One proton and six neutrons in the 0f7/2 shell with an attraction in J = 3 pairs alone: bounds on the lowest I = 5/2, T = 5/2 level

One proton and six neutrons occupy one j = 7/2 orbit, a finite basis of 16 states. In MeV,
H = −n₃,
where n_J counts the pairs of angular momentum J = 0, …, 7 (isospin 1 for even J, 0 for odd). The lowest level thus has as many J = 3 pairs as its quantum numbers permit. Bound E, the lowest of the three levels with total spin I = 5/2 and isospin T = 5/2.

Bounds are rounded outwards (lower ones down, upper ones up). Gaps and percentages come from the printed numbers.

⟨H⟩ depends only on the mean n_J ≥ 0, so minimizing it under any conditions that every state obeys bounds E from below. There are 7·6/2 = 21 pairs, so E ≥ 21·(−1) = −21. Written as a sum over pairs, T² fixes Y = n₀ + n₂ + n₄ + n₆ at T(T + 1)/2 + 3·7·5/8 = 35/2. Likewise I² fixes X = 2 n₁ + 6 n₂ + 12 n₃ + 20 n₄ + 30 n₅ + 42 n₆ + 56 n₇ at I(I + 1) + 7·5·j(j + 1) = 35/4 + 2205/4 = 560. These sum rules give −3.50, at n₃ = 7/2, n₄ = 217/22 and n₆ = 84/11.

The square of the rank-k multipole operator (k = 2, …, 7) can't be negative. Recoupled into pairs, it is G_k = 7 + 2 Σ R_k(J) n_J ≥ 0, with R_k(J) = −8(−1)^J{7/2 7/2 J; 7/2 7/2 k} (a 6j symbol). The isovector one (k ≥ 1) is G′_k = 21 + 2 (Σ_(J even) − 3 Σ_(J odd)) R_k(J) n_J ≥ 0. The SO(5) quasi-spin Casimir gives n₀ = [(7 − v)(15 − v)/4 + t(t + 1) − 35/4]/8 at seniority v and reduced isospin t. State counting allows (v, t) = (3, 3/2) and (3, 1/2), with n₀ = 7/8 and 1/2, so 1/2 ≤ n₀ ≤ 7/8.

Of these 15 inequalities the minimum violates three. Each step imposes the violated one that raises the bound most. Only the closest runners-up are named, and bounds come from the unrounded minima.
1. G₂ = 7 + (210 n₀ + 170 n₁ + 98 n₂ + 10 n₃ − 70 n₄ − 110 n₅ − 70 n₆ + 98 n₇)/105 is −13/3 there. Imposing G₂ ≥ 0 gains nothing, but moves the minimum to n₀ = 13/8, n₃ = 7/2, n₄ = 595/88 and n₆ = 401/44.
2. G₅ = 7 − (6006 n₀ + 286 n₁ − 3146 n₂ + 78 n₃ + 2678 n₄ − 2178 n₅ + 742 n₆ − 98 n₇)/3003 is −4.62 there. Imposing G₅ ≥ 0 gains nothing, but moves the minimum to n₀ ≈ 0.584, n₂ ≈ 1.74, n₃ = 7/2, n₄ ≈ 5.91 and n₆ ≈ 9.27.
3. G₄ = 7 + (1386 n₀ + 506 n₁ − 462 n₂ − 606 n₃ + 154 n₄ + 618 n₅ − 462 n₆ + 98 n₇)/693 is −0.919 there. Imposing G₄ ≥ 0 gains nothing, but moves the minimum to n₀ ≈ 2.00, n₂ ≈ 2.05, n₃ = 7/2, n₄ ≈ 2.68 and n₆ ≈ 10.76.
4. Imposing n₀ ≤ 7/8 gives E ≥ −3.23, at n₀ = 7/8, n₂ ≈ 1.774, n₃ ≈ 3.223, n₄ ≈ 5.517, n₅ ≈ 0.2774 and n₆ ≈ 9.334. In its place, G₃ (which was −3.1) would give −3.36.
Now all 15 hold, and G₂ is no longer tight. The linear program's multipliers give a certificate, in which no term after the first is negative in this sector. Using Σ n_J = 21,
H = −2939/912 + (28/57) n₁ + (13/57) n₇ + (143/608) G₅ + (231/608) G₄ + (14/57) (7/8 − n₀) + (41/57) (Y − 35/2) + (9/1064) (X − 560) ≥ −2939/912.
Leaving out one group at a time, the linear program falls to −3.50 without the even-rank G_k, to −3.50 without the odd-rank G_k and to −3.36 without seniority, and can spare the G′_k.

Trial states in this sector bound E from above. One of greatest G₂, with n_J ≈ 0.66, 0.52, 3.91, 0.48, 5.69, 1.09, 7.25, 1.41, gives E ≤ −0.48. The best I = 5/2, T = 5/2 vector in 19 determinants (10 ms), with n_J ≈ 0.52, 0.64, 2.72, 1.54, 5.55, 1.04, 8.71, 0.28, gives E ≤ −1.54. The best vector's excess of 1.69 MeV over −3.23 comes from the certificate's terms (multiplier times value in the unrounded state), led by (231/608)·1.73 for G₄ (39%), (143/608)·2.38 for G₅ (33%), (28/57)·0.639 for n₁ (19%), (14/57)·0.357 for (7/8 − n₀) (5%) and (13/57)·0.284 for n₇ (4%).

For O of the form a†a†a† (T1) or a†a†a (T2), the three-body terms of O†O + OO† ≥ 0 cancel, which leaves 37 matrix conditions on the n_J, of size ≤ 8. Step 4 violates twelve, above all T2 at rank 3/2 and isospin 1/2. That one implies −4 n₀ + 104 n₁ + 103 n₂ − 27 n₃ − 4 n₄ + 76 n₅ − 29 n₆ + 20 n₇ ≥ 0, where step 4 has −179, and this cut alone gives −2.59. With all 37, a minimum (uncertified) has n_J ≈ 0.75, 0.24, 2.56, 2.20, 5.41, 0.72, 8.79, 0.34.
conditions | E ≥ | gap | time
sum rules | −3.50 | 228% | <1 ms
linear program | −3.23 | 197% | 1 ms
+ T1 | −2.75 | 141% | 20 ms
+ T2 | −2.20 | 77% | 50 ms
Gaps to the upper bound are shares of the 0.86 MeV of binding below −0.68, the mean energy of all T = 5/2 states. So −2.20 ≤ E ≤ −1.54 MeV, with the lower bound from the T2 row, whose own certificate isn't printed.

For 7 nucleons and I = 5/2, each isospin has its own value of Y, and so its own two lower bounds and upper bound:
T | levels | linear program | + T1, T2 | E ≤
1/2 | 16 | −6.00 | −4.17 | −3.52
3/2 | 11 | −5.11 | −3.43 | −2.66
5/2 | 3 | −3.23 | −2.20 | −1.54
This proves that T = 1/2 lies lowest, by at least 0.09 MeV.